Moment bounds for a dimer of face-sharing t₂g ions with nine electrons

The cluster has six orbitals and nine electrons, with model parameters in eV:
- ions A and B: orbitals a, e and e′ at ε = 0; U = 3, J = 0.7
Each atom has Σ εᵢnᵢ + U Σ nᵢ↑nᵢ↓, plus Kanamori's (U − 5J/2)nᵢnⱼ − 2J Sᵢ·Sⱼ + J(c†ᵢ↑c†ᵢ↓cⱼ↓cⱼ↑ + h.c.) for each pair of its orbitals. The hopping −t Σσ (c†ᵢσ cⱼσ + h.c.) has t = 1.4 for A(a)–B(a); t = −0.35 for A(e)–B(e) and A(e′)–B(e′).

E(S) is this finite model's lowest energy with total spin S, measured from 24.9 eV, the rounded minimum without hopping. Do high-degree operators on single atoms or bilinears between atoms give the better lower bound?

Bounds are rounded outwards (lower ones down, upper ones up, after a tiny safety margin that can shift even round values). Gaps and percentages come from the printed numbers, and those marked ≤ are rounded up.

Writing n(s) for n electrons with spin s, the interacting atoms have these lowest energies at and near their fillings:
- A and B: 3(1/2) at 4.8; 3(3/2) at 2.7; 4(0) at 10.3; 4(1) at 8.9; 5(1/2) at 16; 6(0) at 24

Without hopping, a lowest state has 4(1) on A and 5(1/2) on B, at 8.9 + 16. With it, numerical eigenvectors give E(1/2) ≤ −1.8860 and E(3/2) ≤ −1.8315. For certified lower bounds we minimize ⟨H⟩ over symmetric moments that make ⟨X†Y⟩ positive semidefinite for X and Y in one list for the whole cluster, in a state annihilated by Σnᵢ − 9, by the total Sᶻ − S and S⁺, and by operators that lead to an impossible sector. The list always has 1, c, c† and the bilinears within each atom.

One route adds the bilinears between atoms, which gives the D, Q and G conditions. The other makes each interacting atom's density matrix positive, and adds the spin-½ parts of its cubic operators c†cc and quintic ones c†c†ccc, with adjoints, in which just one orbital, a hopping one, appears an odd number of times. For example, with A's orbitals numbered in order, the commutator of c₁↑ with that atom's energy is 3n₁↓c₁↑ + 0.9n₂↑c₁↑ + 1.6n₂↓c₁↑ − 0.7S⁻₂c₁↓ + 0.7c†₁↓c₂↓c₂↑ + 0.9n₃↑c₁↑ + 1.6n₃↓c₁↑ − 0.7S⁻₃c₁↓ + 0.7c†₁↓c₃↓c₃↑. Spin dressing adds Sᶻc↑ + S⁻c↓, with an ion's spin and another atom's hopping electron.

constraints | moments for each S | seconds | E(1/2) ≥ | E(3/2) ≥ | gap/|E(1/2)|
atomic density matrices | 106, 106 | 0.3 | −3.151 | −2.101 | 67%
those + cubic | 216, 216 | 0.8 | −2.267 | −1.8367 | 20%
those + cubic + quintic | 1254, 1254 | 22 | −2.225 | −1.8316 | 18%
DQG | 96, 96 | 0.3 | −1.9117 | −1.8367 | 1.4%
DQG + atomic density matrices | 134, 134 | 0.7 | −1.9117 | −1.8367 | 1.4%
both routes | 1260, 1260 | 25 | −1.8889 | −1.8316 | 0.15%
both + spin dressing | 1368, 1368 | 32 | −1.8882 | −1.8316 | 0.12%

For the doublet, which hopping takes down to −1.89 eV, the atomic route leaves 13 times the gap that DQG does. The trial states put the quartet 54.5 meV above the doublet, and the table proves at least 54.4 meV. These are some uncertified optimal moments for S = 1/2, each rounded on its own, where a hop is Σσ (c†c + h.c.).

mean of | first row | with cubic | DQG | last row | trial state, symmetrized
electrons in A(a) | 1.000 | 1.290 | 1.020 | 1.014 | 1.012
electrons in A(e) | 1.750 | 1.605 | 1.740 | 1.743 | 1.744
spin squared on A | 1.375 | 1.312 | 1.000 | 0.995 | 0.998
hop A(a)–B(a) | 2.000 | 1.375 | 1.692 | 1.714 | 1.716
hop A(e)–B(e) | −0.500 | −0.780 | −0.452 | −0.466 | −0.462
spin product of A and B | −1.000 | −0.937 | −0.625 | −0.620 | −0.623

Scaling every hopping changes the comparison as follows.

S | factor | E(S) ≤ | with cubic | gap | DQG | gap
1/2 | 0.25 | −0.2390 | −0.548 | 129% | −0.372 | 56%
1/2 | 0.5 | −0.6411 | −1.099 | 71% | −0.751 | 17%
1/2 | 2 | −4.7899 | −4.967 | 3.7% | −4.7986 | 0.18%
1/2 | 4 | −10.9345 | −10.9926 | 0.53% | −10.9374 | 0.027%
3/2 | 0.25 | −0.4141 | −0.4409 | 6.5% | −0.4589 | 11%
3/2 | 0.5 | −0.8660 | −0.8835 | 2.0% | −0.8835 | 2.0%
3/2 | 2 | −3.8586 | −3.8597 | 0.029% | −3.8597 | 0.029%
3/2 | 4 | −8.00954 | −8.00972 | ≤0.01% | −8.00972 | ≤0.01%